Interstitial ordering on the simple cubic lattice, with V₁, V₃, V₄ and V₅

The infinite simple cubic lattice consists of the integer points (x, y, z), with metric R² = x² + y² + z². Each site has an occupation n = 0 or 1, and H = Σ V nᵢnⱼ, counting each pair once, with couplings labelled by symmetry class. The particles model guest atoms in the large cages of a perovskite framework, ignoring any lower symmetry of the host.

class | R² | example | pairs per site
1 | 1 | (0,0,0) to (1,0,0) | 3
3 | 3 | (0,0,0) to (1,1,1) | 4
4 | 4 | (0,0,0) to (2,0,0) | 3
5 | 5 | (0,0,0) to (2,1,0) | 12

Bound the least energy per site E₀ at each filling θ from 0 to 1/2, for (V₁, V₃, V₄, V₅) = (10, −5, 1, 2), (4, −3, 1, 2), (−20, 9, −4, 4), (10, −2, 3, 10), (4, −1, 1, 1), (10, 2, −3, −1) and (12, −1, 3, −2).

With spatial averages θ = ⟨n⟩ and P = ⟨nᵢnⱼ⟩, the energy per site is E = 3V₁P₁ + 4V₃P₃ + 3V₄P₄ + 12V₅P₅. An inequality that holds in every state of a small cluster can be averaged over all the cluster's symmetry images. That makes it a linear constraint on these moments in any configuration, periodic or not. Below, a, b, c, … are the values on a cluster's sites, in order, and brackets give the classes of their pairs. Coexisting domains of two structures attain the chord between their points (θ, E). Kanamori's method proves a chord to be E₀ by writing E minus the chord as a sum of nonnegative terms.

For (10, −5, 1, 2), E = 30P₁ − 20P₃ + 3P₄ + 24P₅. A search of periodic cells suggests these structures, with moments (θ, P₁, P₃, P₄, P₅):
I: the empty lattice; (0, 0, 0, 0, 0); E = 0
II: particles only at (0,0,0), with periods (1,1,1), (1,−1,1), (−1,1,1) (4-site cell); (1/4, 0, 1/4, 1/4, 0); E = −17/4
III: particles only where y + z ≡ 0 mod 2 (2-site cell); (1/2, 1/6, 1/2, 1/2, 1/6); E = 1/2

On the pair a (0,0,0), b (1,1,1) [in class 3], L₁ = ⟨a(1−b)⟩ = θ − P₃ ≥ 0.
On the triangle a (0,0,0), b (2,0,0), c (1,1,1) [ac, bc in class 3; ab in 4], the integer N = a+b−c has ⟨N⟩ = θ and ⟨N²⟩ = 3θ − 4P₃ + 2P₄, so N(N−1) ≥ 0 gives L₂ = θ − 2P₃ + P₄ ≥ 0.
Chord I–II is exact, as E + 17θ = 14L₁ + 3L₂ + 30P₁ + 24P₅ ≥ 0.
On (0,0,0), (2,0,0), (0,1,0) [ac in 1; ab in 4; bc in 5], (b+c−a)(b+c−a−1) ≥ 0 gives L₃ = θ − P₁ − P₄ + P₅ ≥ 0.
On a (0,0,0), b (1,0,0), c (2,0,0), d (0,1,0), e (0,0,1), f (1,1,1) [ab, ad, ae, bc in 1; bd, be, bf, de, df, ef in a further class 2, with R² = 2; af, cf in 3; ac in 4; cd, ce in 5], N = a+b+c+d+e−f has ⟨N⟩ = 4θ and ⟨N²⟩ = 6θ + 8P₁ − 4P₃ + 2P₄ + 4P₅, so (N−1)(N−2) ≥ 0 gives L₄ = 1 − 3θ + 4P₁ − 2P₃ + P₄ + 2P₅ ≥ 0.
Chord II–III is exact, as E − (19θ − 9) = 2L₁ + 6L₃ + 9L₄ ≥ 0.

So at chemical potential μ the ground state has θ = 1/4 for −17 < μ < 19. A linear program at fixed θ also bounds E₀, starting from the range that the one-site moment leaves each term alone (Fréchet's inequalities). The table gives its bound at the θ of II and III as larger clusters are admitted, and the worst gap there, relative to the 35/4 by which III beats a random arrangement with the same θ, which has E = 37/4.

θ | 1/4 | 1/2 | gap
each term alone (Fréchet) | −5 | −10 | 120%
plus L on ≤ 3 sites | −17/4 | −17/2 | 103%
plus L on ≤ 6 sites | −17/4 | 1/2 | 0

For (4, −3, 1, 2), E = 12P₁ − 12P₃ + 3P₄ + 24P₅. The candidates are:
I: θ = 0, E = 0
II: θ = 1/4, E = −9/4
IV: particles only where x + y + z ≡ 0 mod 2 (2-site cell); (1/2, 0, 0, 1/2, 0); E = 3/2

Chord I–II is exact, as E + 9θ = 6L₁ + 3L₂ + 12P₁ + 24P₅ ≥ 0.
On a (0,0,−1), b (2,0,0), c (0,1,0), d (1,2,0), e (1,1,1) [ac, cd, ce, de in 2; be in 3; ab, bc, bd in 5; ad, ae in a further class 6, with R² = 6], N = a+2b+c+d−e has ⟨N⟩ = 4θ and ⟨N²⟩ = 8θ − 4P₃ + 12P₅, so (N−1)(N−2) ≥ 0 gives L₅ = 1 − 2θ − 2P₃ + 6P₅ ≥ 0.
Chord II–IV is exact, as E − (15θ − 6) = 3L₄ + 3L₅ ≥ 0.
So θ = 1/4 for −9 < μ < 15. At θ = 1/2 the linear program's bound, with Fréchet's inequalities always kept, drops from 3/2 to −1 without L₄ and −3/4 without L₅. No other single L matters there.

For (−20, 9, −4, 4), E = −60P₁ + 36P₃ − 12P₄ + 48P₅. The candidates are:
I: θ = 0, E = 0
V: particles only where z ≡ 0 mod 3 (3-site cell); (1/3, 2/9, 0, 2/9, 1/9); E = −32/3
VI: particles only where z ≡ 0 mod 2 (2-site cell); (1/2, 1/3, 0, 1/2, 1/3); E = −10

On the tetrahedron a (1,1,0), b (1,0,0), c (0,0,0), d (0,0,1) [ab, bc, cd in 1; da in 3], one of a = b, b = c, c = d, d ≠ a must fail. Their failure rates obey 3(2θ − 2P₁) + (1 − 2θ + 2P₃) ≥ 1, or L₆ = 2θ − 3P₁ + P₃ ≥ 0.
On a (0,0,−1), b (0,−1,0), c (0,0,0), d (1,0,0), e (2,0,0), f (1,1,0), g (1,0,1) [ac, bc, cd, de, df, dg in 1; ab, ad, bd, cf, cg, ef, eg, fg in 2; af, bg in 3; ce in 4; ae, ag, be, bf in 5], N = a+b−c−d+e+f+g has ⟨N⟩ = 3θ and ⟨N²⟩ = 7θ − 8P₁ + 4P₃ − 2P₄ + 8P₅, so N(N−1) ≥ 0 gives L₇ = 2θ − 4P₁ + 2P₃ − P₄ + 4P₅ ≥ 0.
Chord I–V is exact, as E + 32θ = 4L₆ + 12L₇ + 8P₃ ≥ 0.
On the sites of L₇, N = a+b−c−d+e+f+g has ⟨N⟩ = 3θ and ⟨N²⟩ = 7θ − 8P₁ + 4P₃ − 2P₄ + 8P₅, so (N−1)(N−2) ≥ 0 gives L₈ = 1 − θ − 4P₁ + 2P₃ − P₄ + 4P₅ ≥ 0.
Chord V–VI is exact, as E − (4θ − 12) = 4L₆ + 12L₈ + 8P₃ ≥ 0.
So θ = 1/3 for −32 < μ < 4. At θ = 1/2 the linear program's bound drops from −10 to −12 without L₆ and −16 without L₈. No other single L matters there.

For (10, −2, 3, 10), E = 30P₁ − 8P₃ + 9P₄ + 120P₅. The candidates are:
I: θ = 0, E = 0
VII: particles only at (0,0,0), (1,1,3), with periods (2,2,0), (2,0,2), (0,2,2) (16-site cell); (1/8, 0, 1/16, 0, 0); E = −1/2
VIII: particles only where x + y − z ≡ 0 mod 4 (4-site cell); (1/4, 0, 0, 0, 0); E = 0
IV: θ = 1/2, E = 9/2

Chord I–VII is exact, as E + 4θ = 4L₂ + 30P₁ + 5P₄ + 120P₅ ≥ 0.
On a (0,0,−1), b (1,0,−1), c (0,1,−1), d (1,1,−1), e (0,0,0), f (1,0,0), g (2,0,0), k (0,1,0), l (2,1,0), m (0,2,0), o (1,2,0), p (0,0,1), r (1,0,1), s (0,1,1), t (1,1,1), add these lines, whose means follow the arrows:
  −(b + c + r + s) − 2(a + p) → −8θ
  2(ab + ac + ae + ep + pr + ps) + bd + bf + cd + ck + ef + ek + fg + fr + gl + km + ks + mo + rt + st → 26P₁
  −(bk + bl + cf + co + dg + dm + fs + gt + kr + lr + mt + os) − 2(de + et) → −16P₃
  2(ap + br + cs + dt + eg + em + fo + kl) → 16P₄
  2(ar + as + bp + cp) + ag + am + bo + bt + cl + ct + dr + ds + el + eo + gp + ls + mp + or → 22P₅
Over 2¹⁵ states the least sum is −2, so L₉ = 1 − 4θ + 13P₁ − 8P₃ + 8P₄ + 11P₅ ≥ 0.
Chord VII–VIII is exact, as E − (4θ − 1) = L₉ + 17P₁ + P₄ + 109P₅ ≥ 0.
On a (0,0,0), b (1,0,0), c (2,0,0), d (0,1,0), e (2,1,0), f (0,2,0), g (1,2,0), k (2,2,0), l (0,1,1), m (2,1,1), add:
  −2(a + c + f + k) − 4(d + e) → −16θ
  2(ad + ce + df + dl + ek + em) → 12P₁
  −(bl + bm + gl + gm) → −4P₃
  4de + 2(ac + fk) → 8P₄
  2(ae + ag + bf + bk + cd + cg + dk + dm + ef + el) → 20P₅
Over 2¹⁰ states the least sum is −4, so L₁₀ = 1 − 4θ + 3P₁ − P₃ + 2P₄ + 5P₅ ≥ 0.
On a (0,0,0), b (1,0,0), c (2,0,0), d (0,1,0), e (1,1,0), f (2,1,0), g (1,2,0), k (0,0,1), l (1,0,1), m (2,0,1), o (0,1,1), p (2,1,1), r (1,0,2), add:
  −(g + r) − 2(b + d + f + k + m) − 6(a + c) → −24θ
  6(ab + bc) + 4(ad + ak + cf + cm) + 2(be + bl + de + ef + kl + lm) + do + eg + fp + ko + lr + mp → 46P₁
  −2(bo + bp + dl + ek + em + fl) → −12P₃
  6ac + 2(df + km) + bg + br → 12P₄
  4(af + am + cd + ck) + ag + ar + cg + cr + dp + er + fo + gl + kp + mo → 26P₅
Over 2¹³ states the least sum is −6, so L₁₁ = 3 − 12θ + 23P₁ − 6P₃ + 6P₄ + 13P₅ ≥ 0.
Chord VIII–IV is exact, as E − (18θ − 9/2) = L₁₀ + (7/6)L₁₁ + (1/6)P₁ + (599/6)P₅ ≥ 0.
So θ = 1/8 for −4 < μ < 4 and θ = 1/4 for 4 < μ < 18. At θ = 1/2 the linear program's bound drops from 9/2 to 291/70 without L₁₀. No other single L matters there.

For (4, −1, 1, 1), E = 12P₁ − 4P₃ + 3P₄ + 12P₅. The candidates are:
I: θ = 0, E = 0
VII: θ = 1/8, E = −1/4
II: θ = 1/4, E = −1/4
IV: θ = 1/2, E = 3/2

Chord I–VII is exact, as E + 2θ = 2L₂ + 12P₁ + P₄ + 12P₅ ≥ 0.
Chord VII–II is exact, as E + 1/4 = L₂ + (1/4)L₉ + (35/4)P₁ + (37/4)P₅ ≥ 0.
Chord II–IV is exact, as E − (7θ − 2) = L₄ + (1/3)L₁₁ + (1/3)P₁ + (17/3)P₅ ≥ 0.
So θ = 1/8 for −2 < μ < 0 and θ = 1/4 for 0 < μ < 7.

For (10, 2, −3, −1), E = 30P₁ + 8P₃ − 9P₄ − 12P₅. The candidates are:
I: θ = 0, E = 0
IX: particles only where 2x + 2y + z ≡ 0 mod 4 (4-site cell); (1/4, 0, 0, 1/6, 1/12); E = −5/2
IV: θ = 1/2, E = −9/2

On the sites of L₃, (a−b+c)(a−b+c−1) ≥ 0 gives L₁₂ = θ + P₁ − P₄ − P₅ ≥ 0.
On a (0,0,−1), b (0,−1,0), c (−1,0,0), d (0,0,0), e (1,0,0), f (0,1,0), g (1,1,0), k (0,0,1), l (1,0,1), m (0,1,1) [ad, bd, cd, de, df, dk, eg, el, fg, fm, kl, km in 1; ab, ac, ae, af, bc, be, bk, cf, ck, dg, dl, dm, ef, ek, fk, gl, gm, lm in 2; ag, bl, cm, em, fl, gk in 3; ak, bf, ce in 4; al, am, bg, bm, cg, cl in 5], N = e+f+g+k+l+m−a−b−c−d has ⟨N⟩ = 2θ and ⟨N²⟩ = 10θ + 12P₁ − 6P₄ − 12P₅, so N(N−1) ≥ 0 gives L₁₃ = 4θ + 6P₁ − 3P₄ − 6P₅ ≥ 0.
Chord I–IX is exact, as E + 10θ = 6L₁₂ + L₁₃ + 18P₁ + 8P₃ ≥ 0.
On a (1,0,−1), b (0,−1,0), c (1,−1,0), d (2,−1,0), e (0,0,0), f (1,0,0), g (2,0,0), k (0,1,0), l (1,1,0), m (2,1,0), o (0,0,1), p (1,0,1), add:
  8g + 2a + b + d + k + m − 2(c + l) − 4(f + p) → 2θ
  8eo + 6(cf + ef + fg + fl + op) + 4(af + fp) + 3(be + dg + ek + gm) + 2(bc + cd + kl + lm) → 66P₁
  4(co + lo) + 2(ad + am + bp + kp) → 16P₃
  −2ap − 8eg → −10P₄
  −(cm + dl) − 3(bg + bl + ck + de + em + gk) − 6ao − 8go → −34P₅
  4(ag + ep) + 2(cp + lp) + ce + el − (bf + cg + df + fk + fm + gl) − 4(ae + gp) → 0, in class 2
Over 2¹² states the least sum is −4, so L₁₄ = 2 + θ + 33P₁ + 8P₃ − 5P₄ − 17P₅ ≥ 0.
Chord IX–IV is exact, as E − (−8θ − 1/2) = (31/4)L₁₂ + (1/4)L₁₄ + 14P₁ + 6P₃ ≥ 0.
So θ = 1/4 for −10 < μ < −8. At θ = 1/2 the linear program's bound drops from −9/2 to −5 without L₁₄. No other single L matters there.

For (12, −1, 3, −2), E = 36P₁ − 4P₃ + 9P₄ − 24P₅. The candidates are:
I: θ = 0, E = 0
X: particles only where x + y − z ≡ 0 mod 3 (3-site cell); (1/3, 0, 1/12, 0, 1/6); E = −13/3
XI: vacancies only where x + y − z ≡ 0 mod 3 (3-site cell); (2/3, 1/3, 5/12, 1/3, 1/2); E = 4/3

On a (−1,−1,0), b (0,0,0), c (1,0,0), d (0,1,0) [bc, bd in 1; ab, cd in 2; ac, ad in 5], N = b+c+d−a has ⟨N⟩ = 2θ and ⟨N²⟩ = 4θ + 4P₁ − 4P₅, so N(N−1) ≥ 0 gives L₁₅ = θ + 2P₁ − 2P₅ ≥ 0.
On a (1,0,−1), b (0,−1,0), c (−1,0,0), d (0,0,0), e (0,1,0), f (1,0,1) [bd, cd, de in 1; ad, bc, ce, df in 2; ab, ae, bf, ef in 3; af, be in 4; ac, cf in 5], N = b+c+d+e−a−f has ⟨N⟩ = 2θ and ⟨N²⟩ = 6θ + 6P₁ − 8P₃ + 4P₄ − 4P₅, so N(N−1) ≥ 0 gives L₁₆ = 2θ + 3P₁ − 4P₃ + 2P₄ − 2P₅ ≥ 0.
Chord I–X is exact, as E + 13θ = 11L₁₅ + L₁₆ + 11P₁ + 7P₄ ≥ 0.
On (0,0,0), (1,0,0), (2,0,0) [ab, bc in 1; ac in 4], (a+b+c−1)(a+b+c−2) ≥ 0 gives L₁₇ = 1 − 3θ + 2P₁ + P₄ ≥ 0.
On a (0,0,−1), b (0,−1,0), c (0,0,0), d (1,0,0), e (2,0,0), f (0,1,0), g (0,0,1) [ac, bc, cd, cf, cg, de in 1; ab, ad, af, bd, bg, df, dg, fg in 2; ag, bf, ce in 4; ae, be, ef, eg in 5], N = a+b+c−d−e+f+g has ⟨N⟩ = 3θ and ⟨N²⟩ = 7θ + 8P₁ + 2P₄ − 8P₅, so (N−1)(N−2) ≥ 0 gives L₁₈ = 1 − θ + 4P₁ + P₄ − 4P₅ ≥ 0.
On a (0,0,−1), b (−1,−1,0), c (0,−1,0), d (1,−1,0), e (−1,0,0), f (0,0,0), g (1,0,0), k (−1,1,0), l (0,1,0), m (1,1,0), o (0,−1,1), p (−1,0,1), r (0,0,1), s (1,0,1), t (0,1,1), add:
  5a + 3f + c + e + g + l − (b + d + k + m) → 8θ
  4af + 2(cf + ef + fg + fl + or + pr + rs + rt) + bc + be + cd + dg + ek + gm + kl + lm − 2fr → 26P₁
  −(ab + ad + ak + am + cp + cs + eo + et + go + gt + lp + ls) → −12P₃
  2(ot + ps) + bd + bk + dm + km − 2ar → 6P₄
  −(bg + bl + ck + cm + de + dl + em + gk) − 2(ct + es + gp + lo) − 3(ao + ap + as + at) → −28P₅
  2(op + os + pt + st) + ac + ae + ag + al + bo + bp + do + ds + kp + kt + ms + mt − (bf + cr + df + er + fk + fm + gr + lr) − 3(fo + fp + fs + ft) → 0, in class 2
Over 2¹⁵ states the least sum is −3, so L₁₉ = 3 + 8θ + 26P₁ − 12P₃ + 6P₄ − 28P₅ ≥ 0.
On a cluster of 17 sites, optimized weights (not listed), checked on all 2¹⁷ states, give L₂₀ = 24 + 190θ + 393P₁ − 79P₃ − 48P₄ − 456P₅ ≥ 0.
Chord X–XI is not proved: E − (17θ − 1759/174) = (3605/522)L₁₇ + (1099/522)L₁₈ + (95/522)L₁₉ + (2/87)L₂₀ ≥ 0 falls 19/174 short.

The searches whose results were kept took 3 s.